Gap of a valence-bond solid of spin 3

An infinite chain repeats the sites A, B, of spins 3, 3. H = Σhᵢ has P(6) on AB and P(2) + P(3) + 2P(4) + 2P(5) + 2P(6) on BA, where P(J) projects two neighbours on total spin J. Bound the bulk gap Δ.

All bounds are rounded outwards (lower ones down, upper ones up). The percentage width comes from the printed bounds, as does the percentage after “at least”, which is rounded down.

The ground state Ω has n = 1, 5 spin-½ singlets on AB, BA, which caps J at 5, 1, and is unique by the AKLT argument. With x = Sᵢ·Sᵢ₊₁:
AB: J = 0, 1, 2, 3, 4, 5, 6 has x = −12, −11, −9, −6, −2, 3, 9, so h = (x + 12)(x + 11)(x + 9)(x + 6)(x + 2)(x − 3)/7484400
BA: J = 0, 1, 2, 3, 4, 5, 6 has x = −12, −11, −9, −6, −2, 3, 9, so h = (x + 12)(x + 11)(19x⁴ − 70x³ − 1035x² − 450x + 17496)/680400

Upper bounds. The single mode ΣuᵢSᵢᶻΩ is orthogonal to Ω. Sᵢᶻ raises a bond's total spin J by at most 1, so the bond costs K|uᵢ − uᵢ₊₁|², with K the product of the top J's probability, the mean squared matrix element and the first penalty. Correlations are ⟨SᵢᶻSⱼᶻ⟩ = (Sᵢ+1)(Sⱼ+1)/3 times −n/(n+2) for each bond between.
bond | J: probability | squared element | K | −n/(n+2)
AB | 0: 1/21, 1: 20/147, 2: 10/49, 3: 5/21, 4: 11/49, 5: 22/147 | 5 → 6: 13/22 | 13/147 | −1/3
BA | 0: 3/7, 1: 4/7 | 1 → 2: 5/2 | 10/7 | −5/7
For uᵢ = (−1)ⁱ a cell has energy 892/147 and squared norm 88/3, so Δ ≤ 223/1078. Optimizing a plane wave that alters Ω's matrix-product tensors on 1, 2 sites (16, 184 parameters, 0.1 s) gives Δ ≤ 0.141, 0.110 at a phase per cell of 0. On 1 site, waves with Sᶻ = 0, 1, 2 give 0.141, 0.141, 0.538.

On three sites the penalized spins of the two bonds overlap by 6j symbols. The lowest sectors of h₁ + h₂ with several states in which both bonds can be penalized:
sites | total spin | bond spins | overlaps | least nonzero level
ABA | 3 | 6 × 2,3,4,5,6 | [[5√65/84,√91/42,3√13/154,√143/924,1/924]] | (E − 1)(E − 2)²(784E³ − 3136E² + 3691E − 1118) = 0, E = 0.4657
ABA | 4 | 6 × 2,3,4,5,6 | [[√65/12,√1001/66,√195/66,√55/132,1/132]] | (E − 1)(E − 2)²(1584E³ − 6336E² + 6689E − 858) = 0, E = 0.1483
ABA | 5 | 6 × 2,3,4,5,6 | [[√1430/66,√2002/66,3√10/22,√110/66,1/33]] | 1
ABA | 6 | 6 × 3,4,5,6 | [[√462/33,3√6/11,2√33/33,1/11]] | (E − 2)²(33E² − 132E + 113) = 0, E = (66 − √627)/33
ABA | 7 | 6 × 4,5,6 | [[2√17/11,√187/22,5/22]] | 2
ABA | 8 | 6 × 5,6 | [[√3/2,1/2]] | 2
BAB has the same least levels as ABA.
Over all sectors, listed or not, the nonzero levels are at least 0.1483 on ABA and BAB. As H² ≥ Σ(hᵢ + hᵢ₊₁)² − Σhᵢ², and h² is at most its largest weight times h, H² ≥ γH holds with γ, set by BA, equal to 0.1483 + 0.1483 − 2, which is not positive.

Lower bounds. Let εₘ be the least nonzero level of m consecutive terms with open ends. Terms more than 1 apart commute, so their products are ≥ 0, and ‖h‖ ≤ 2. Squaring the block and adding its translates, as Knabe did, then gives Δ ≥ (mεₘ − 2)/(m − 1), which no length below makes positive. More flexibly, a semidefinite program makes Σᵢⱼhᵢhⱼ/(m − |i − j|) − γΣhᵢ/m + Y⊗1 − 1⊗Y ≥ 0 on the block, where Y acts on the excited states of m − 1 terms, within each total spin. Over all translates Y cancels and only distant products are missing, so H² ≥ γH and Δ ≥ γ.
m | largest matrix | εₘ ≥ | its total spin and sites | unknowns in Y | γ | seconds
2 | 7 | 0.1483 | 4, ABA | 6 | fails (≈ −0.72) | 0.08
3 | 33 | 0.1326 | 3, ABAB | 188 | fails (≈ −0.011) | 0.5
4 | 189 | 0.1273 | 4, ABABA | 5778 | 0.0935 | 50

What mattered at m = 4. Each version of that inequality is limited by a worst block state (uncertified), whose products at distance 0, 1, … add up to about the best γ, in units of its energy. With Y = 0 it has 17, 33, 33, 17% of its energy on successive terms (averaged over degenerate states), whereas Y forces equal shares, on average over where the block starts.
version | % of its energy in the leading parts of h | products by distance | γ
Y = 0 | AB(6): 51, BA(2): 38, BA(3): 10, BA(4): 1, the rest: <1 | 1.009, −1.259, 0.146, 0.004 | none
no products beyond distance 1 | AB(6): 51, BA(2): 35, BA(3): 12, BA(4): 2, the rest: <1 | 1.017, −1.248 | none
full | AB(6): 54, BA(2): 38, BA(3): 7, BA(4): 1, the rest: <1 | 1.0060, −1.0919, 0.1732, 0.0063 | 0.0935

So 0.0935 ≤ Δ ≤ 0.110, a width of 15% of the upper bound. The bound from the best explicit u above is too high by at least 88%.